Two equal rooms joined by one door

The hard box 0 < x < 22, 0 < y < 9 has a thin hard wall at x = 11, open for 1 < y < 5. Bound the lowest levels of the continuum −∇².

Bounds, including those on the lowest level's shift, are rounded outwards (lower ones down, upper ones up). Gaps and the shift come from the printed numbers.

Without the wall, the first levels are 565π²/39204 = 0.1422 and 202π²/9801 = 0.203414. With the door shut, the first is 202π²/9801 = 0.203414. At energy E, the mode sin qy with q = mπ/9 has κ = √(q² − E), and with unit value at the wall and zero at both ends, its slope drops there by D = 2κ coth 11κ.

Weinstein's method lowers the levels by relaxing ψ = 0 on the wall to the single condition ∫gψ dy = 0. Take g = 1 on (0, 0.75), 6 on (0.75, 1), 12 on (5, 5.25) and 2 on (5.25, 9), so that G = ∫g sin qy dy = [1 + 5 cos(3q/4) − 6 cos(q) + 12 cos(5q) − 10 cos(21q/4) − 2 cos(9q)]/q. At E = 0.183:

m | κ | D | G | G²/D ≤
1 | 0.247291i | −1.1034 | 7.7231 | −54.05
2 | 0.5517 | 1.1034 | −5.5608 | 28.03
3 | 0.9558 | 1.912 | 2.353 | 2.90
4 | 1.329 | 2.658 | 3.331 | 4.18
5 | 1.692 | 3.384 | 3.325 | 3.27
6 | 2.050 | 4.100 | −1.910 | 0.89
7 | 2.4057 | 4.811 | 3.241 | 2.19
8 | 2.7596 | 5.519 | 3.302 | 1.98
9 | 3.1123 | 6.225 | 0.170 | 0.01
10 | 3.4643 | 6.929 | −1.796 | 0.47

The later terms add at most 7.51, for a total of at most −2.62. A negative total means that the constraint removes the one level below E, so λ₁ ≥ 0.183. From above, let ψ solve −∇²ψ = Eψ in each room. Across the door it is piecewise linear, with 0 at the ends and 3 at 1.5, 6 at 3 and 4 at 4.5. Its transform is F = [−6 sin(q) + 4 sin(3q/2) + 10/3 sin(3q) + 20/3 sin(9q/2) − 8 sin(5q)]/q². At E = 0.188:

m | κ | D | F | F²D ≤
1 | 0.2572i | −1.593 | 13.319 | −282.5
2 | 0.54716 | 1.0943 | 10.7313 | 126.1
3 | 0.9532 | 1.906 | −0.852 | 1.4
4 | 1.327 | 2.654 | −5.3724 | 76.7
5 | 1.6906 | 3.381 | −1.730 | 10.2
6 | 2.049 | 4.098 | 0.395 | 0.7
7 | 2.4047 | 4.809 | −1.156 | 6.5
8 | 2.7587 | 5.517 | −1.347 | 10.1
9 | 3.1115 | 6.223 | 0.270 | 0.5
10 | 3.4636 | 6.927 | 0.294 | 0.6

The later terms add at most 30.1, for a total of at most −19.6. This has the sign of ∫|∇ψ|² − Eψ², so λ₁ ≤ 0.188. With several functions of each kind the sums become matrices, whose negative eigenvalues count the levels. The first row below starts afresh, with a constant g on each piece of wall and a single hat function in each door, and later rows subdivide these, most finely near the wall's tips. Levels that the first row already fixes to within 0.05% are left out.

functions g, ψ | λ₁ | λ₃ | λ₅ | λ₁'s gap/shift | time
2, 1 | 0.177 to 0.191 | 0.350 to 0.392 | 0.5524 to 0.5585 | 80% | 0.1 s
7, 5 | 0.1852 to 0.1867 | 0.3722 to 0.3769 | 0.5541 to 0.5555 | 8.6% | 0.2 s
14, 11 | 0.18574 to 0.18606 | 0.3738 to 0.3749 | 0.5547 to 0.5550 | 1.8% | 0.2 s
28, 21 | 0.185877 to 0.185911 | 0.3742 to 0.3744 | 0.5548 to 0.5549 | 0.19% | 0.3 s

The shift of λ₁ from the shut room is 0.01750 to 0.01754, and the table divides by the first. This shift is also the splitting from the lowest odd state, since that ignores the door.